Quantum bond vibrations in a C₁₆H₁₂ skeleton with two five-membered rings and one six-membered ring

In a Su–Schrieffer–Heeger model without Coulomb terms, 16 π electrons in all, each of spin ½, move on 16 carbon atoms, bonded along 1–2–3–4–5–6–7–8–9–10–6, 3–16–15–14–4, 5–13–12–11–7. The one-electron matrix h has −t on each of the 18 bonds, and each t is the coordinate of its own untruncated oscillator, with the potential (t − 1)²/κ and the quantum ω. In units of an unstrained bond's hopping, κ = 0.5 and ω = 0.1. Enclose the ground energy E, counted from the free oscillators' zero-point energy.

Bounds are rounded outwards (lower ones down, upper ones up), and both terms of a bond's energy are rounded so as to lower it. The tables' gaps come from the printed numbers.

At t = 1, det(x + h) = (x² + x − 1)(x¹⁴ − x¹³ − 16x¹² + 15x¹¹ + 97x¹⁰ − 86x⁹ − 281x⁸ + 239x⁷ + 402x⁶ − 333x⁵ − 258x⁴ + 217x³ + 46x² − 51x + 7). The occupied Hückel levels are −2.457, −2.157, −1.573, −1.338, −1.238, −0.747, −0.618, −0.435, which before rounding give −21.125. A Lewis structure that doubles 1–2, 3–16, 4–5, 6–10, 7–11, 8–9, 12–13, 14–15, at t = 1.5, gives E ≤ −8·2.5 = −20.

At any geometry the electrons' energy is at least −tr|X|, with X = h − μ, and tr|X| ≤ tr(A + XA⁻¹X)/2 for every matrix A > 0. That is quadratic in the t's, so H lies above a set of softened harmonic oscillators. For μ = 0 and a diagonal A, each atom adds −A/2. A bond gains −ct², with c the mean of 1/A on its two atoms, and its ground energy is −c/(1 − κc) + (ω/2)(√(1 − κc) − 1).
A = 2, as in McClelland's bound, gives E ≥ −16·1 − 18(0.6667 + 0.0067) = −28.1212. Better, take A = 1.4 on the one atom with one bond, 1.9 on the ten atoms with two bonds and 2.3 on the five atoms with three bonds:
one bond of type 1–2: c = 165/266, 1 − κc = 367/532, energy −0.8992 − 0.0085
six bonds of type 2–2: c = 10/19, 1 − κc = 14/19, energy −0.7143 − 0.0071
seven bonds of type 2–3: c = 210/437, 1 − κc = 332/437, energy −0.6326 − 0.0065
four bonds of type 3–3: c = 10/23, 1 − κc = 18/23, energy −0.5556 − 0.0058
So E ≥ −(1·1.4 + 10·1.9 + 5·2.3)/2 − 1·0.9077 − 6·0.7214 − 7·0.6391 − 4·0.5614 = −27.9054.

From above, relaxing the bonds to t = 1 + κp, with p the bond order, moves the levels to −3.13, −2.77, −2.06, −1.77, −1.63, −1.00, −0.80, −0.67, at an elastic cost of 3.287. From the unrounded levels, that determinant gives E ≤ −24.376, and mixing in states with one phonon and one electron–hole pair gives E ≤ −24.429 (20 ms). The unrounded levels' HOMO–LUMO gap goes from 0.242 to 0.498. The tables give upper minus lower bound relative to the upper bound's gain over Hückel, here 3.304. The choice A = |X|, with μ at the Fermi level, makes the inequality exact at one geometry. At the relaxed one its diagonal is 1.31, 1.80, 1.92, 1.89, 1.99, 1.95, 1.99, 1.56, 1.72, 1.55, 1.67, 1.75, 1.68, 1.61, 1.67, 1.59. The first two rows are worked above, and each later bound is a separate certificate with a full matrix A.
A | E ≥ | gap
a number | −28.1212 | 112%
by number of bonds | −27.9054 | 105%
|X| with every t ≈ 1.29 | no bound: the oscillators are unstable | undefined
|X| at the relaxed geometry | −24.715 | 8.7%
optimized (20 ms) | −24.673 | 7.4%

At the relaxed geometry the comparison potential touches the true one and is convex, so for classical nuclei that geometry is the global minimum (to 10⁻⁶ in energy). The optimized A leaves frequencies of 0.45 to 0.87 times ω. Against the determinant it loses 0.297, 8.0% of that in the potential's minimum and 92.0% in zero-point energy, while the phonon admixture gains 0.053. Uncertified:
bonds | Hückel p | relaxed t | mean t in the lower bound
1–2 | 0.87 | 1.46 | 1.44
2–3 | 0.45 | 1.20 | 1.21
3–4 | 0.43 | 1.21 | 1.21
3–16 | 0.67 | 1.36 | 1.33
4–5 | 0.55 | 1.30 | 1.27
4–14 | 0.54 | 1.25 | 1.27
5–6 | 0.52 | 1.24 | 1.25
5–13 | 0.47 | 1.22 | 1.25
6–7 | 0.50 | 1.24 | 1.24
6–10 | 0.56 | 1.31 | 1.29
7–8 | 0.45 | 1.20 | 1.22
7–11 | 0.65 | 1.35 | 1.33
8–9 | 0.71 | 1.38 | 1.36
9–10 | 0.60 | 1.27 | 1.29
11–12 | 0.56 | 1.25 | 1.28
12–13 | 0.75 | 1.39 | 1.37
14–15 | 0.71 | 1.38 | 1.34
15–16 | 0.57 | 1.26 | 1.28

one change | range of relaxed t | E ≥, relaxed A | E ≥, optimized A | E ≤ | gap
ω = 0.03 | as above | −24.478 | −24.472 | −24.393 | 2.4%
ω = 0.3 | as above | −25.390 | −25.165 | −24.515 | 19%
ω = 0.5 | as above | −26.066 | −25.591 | −24.586 | 29%
ω = 1 | as above | −27.755 | −26.520 | −24.721 | 50%
κ = 0.1 | 1.04 to 1.09 | −21.848 | −21.845 | −21.783 | 9.4%
κ = 0.2 | 1.09 to 1.18 | −22.565 | −22.556 | −22.443 | 8.6%
κ = 0.3 | 1.12 to 1.27 | −23.280 | −23.264 | −23.103 | 8.1%
κ = 1.2 | 1.38 to 2.13 | unstable | −29.644 | −29.162 | 6.0%
κ = 1.5 | 1.44 to 2.43 | unstable | −31.820 | −31.252 | 5.6%